Relaxation of a shock in a biased exclusion process with up to 2 particles a site

A particle hops from a site with a to a neighbour with b at rate u(a)v(b) times 3/4 to the right and 1/4 to the left, where u(1…2) = 1, 4 and v(0…1) = 1, 4. Detailed balance makes minus the generator similar to a symmetric H = Σhᵢ on the infinite chain. Bound Δ, the infimum of its positive spectrum over finite changes to the empty chain, the full chain and the kink that is empty on the left and full on the right.

All bounds are rounded outwards (lower ones down, upper ones up). The percentage width comes from the printed bounds, as does the percentage after “more than”, which is rounded up.

By occupations, minus the generator has these nonzero blocks on one bond:
01 10: [[1,−1], [−3,3]]/4, eigenvalues 0, 1
02 11 20: [[1,−1,0], [−3,4,−1], [0,−3,3]], characteristic polynomial x(x² − 8x + 13), eigenvalues 0, 4 − √3, 4 + √3
12 21: [[4,−4], [−12,12]], eigenvalues 0, 16
The largest eigenvalue of any block is at most 16. The slowest blocks on two bonds are
001 010 100: [[1,−1,0], [−3,4,−1], [0,−3,3]]/4, characteristic polynomial x(16x² − 32x + 13), eigenvalues 0, (4 − √3)/4, (4 + √3)/4
002 011 020 101 110 200: [[4,−4,0,0,0,0], [−12,17,−4,−1,0,0], [0,−12,16,0,−4,0], [0,−3,0,4,−1,0], [0,0,−12,−3,19,−4], [0,0,0,0,−12,12]]/4, characteristic polynomial x(16x⁵ − 288x⁴ + 1853x³ − 5200x² + 6273x − 2600), eigenvalues 0, 0.892, 1.58, 2.98, 5.40, …
012 021 102 111 120 201 210: [[17,−16,−1,0,0,0,0], [−48,52,0,−4,0,0,0], [−3,0,7,−4,0,0,0], [0,−12,−12,32,−4,−4,0], [0,0,0,−12,28,0,−16], [0,0,0,−12,0,13,−1], [0,0,0,0,−48,−3,51]]/4, eigenvalues 0, 1.32, 2.08, 3.15, 8.87, …

Upper bounds. A lone particle or hole has the band w(1 − (√3/2)cos k), with w = 1 or 16, so Δ ≤ 0.133975. A kink's sector has exactly one zero mode, so by min–max the second level of any truncation is at least Δ. The configurations …00122…, …001022…, …002122…, …0010022…, …0011122…, …0022122… give [[17,−1,−16,0,0,0], [−3,8,0,−1,−4,0], [−48,0,68,0,−4,−16], [0,−3,0,8,0,0], [0,−12,−12,0,49,0], [0,0,−48,0,0,68]]/4, whose lowest level is about 0.415 and whose second is at most 1.56. A droplet, a few particles in the empty chain or holes in the full one, has no zero mode, so its first level counts. It is taken up to translation, at k = 0. Keeping more and more configurations:
sector of | configurations kept | Δ ≤ | seconds, including any abandoned larger truncations
…0022… | 5, 19, 147 | 3.80, 1.26, 0.421 | 0.7
…00122… | 6, 22, 164 | 1.56, 0.904, 0.384 | 0.9
…00200… | 3, 5, 9, 15, 31 | 0.734, 0.515, 0.362, 0.304, 0.277 | 0.05
…002100… | 8, 19, 53, 134, 526 | 1.24, 0.908, 0.666, 0.521, 0.434 | 1
…22022… | 3, 5, 9, 15, 31 | 2.87, 2.56, 2.48, 2.48, 2.48 | 0.04
…220122… | 8, 19, 53, 134, 526 | 3.15, 2.78, 2.70, 2.70, 2.70 | 1

Lower bounds. Let εₘ be the least nonzero level of m consecutive terms with open ends. Terms more than 1 apart commute, so their products are ≥ 0, and ‖h‖ ≤ 16. Squaring the block and adding its translates, as Knabe did, then gives Δ ≥ (mεₘ − 16)/(m − 1), which no length below makes positive. More flexibly, a semidefinite program makes Σᵢⱼhᵢhⱼ/(m − |i − j|) − γΣhᵢ/m + Y⊗1 − 1⊗Y ≥ 0 on the block, where Y acts on the excited states of m − 1 terms, within each class of strings that they connect. Over all translates Y cancels and only distant products are missing, so H² ≥ γH and Δ ≥ γ.
m | largest matrix | εₘ ≥ | particles in it | unknowns in Y | γ | seconds
2 | 7 | 0.5669 | 1 | 5 | fails (≈ −0.17) | 0.02
3 | 19 | 0.3876 | 1 | 57 | 0.133974 | 0.06
4 | 51 | 0.2993 | 1 | – | not run | 0.01
5 | 141 | 0.2499 | 1 | – | not run | 0.05
6 | 393 | 0.2197 | 1 | – | not run | 0.4

What mattered at m = 3. Each version of that inequality is limited by a worst block state (uncertified), whose products at distance 0, 1, … add up to about the best γ, in units of its energy. With Y = 0 it has 42, 41, 17% of its energy on successive terms, whereas Y forces equal shares.
version | % of its energy in the leading parts of h, by particles n on the bond | products by distance | γ
Y = 0 | n = 2: 55, n = 3: 45 | 8.930, −9.682, 0.0001 | none
no products beyond distance 1 | n = 1: 100 | 1.000, −0.866 | 0.133974
full | n = 1: 100 | 1.000, −0.866, ≈0 | 0.133974

So 0.133974 ≤ Δ ≤ 0.133975, a width of under 0.001% of the upper bound. No kink or droplet has a positive level more than 0.00075% below the lower of the lone particle's and hole's bands.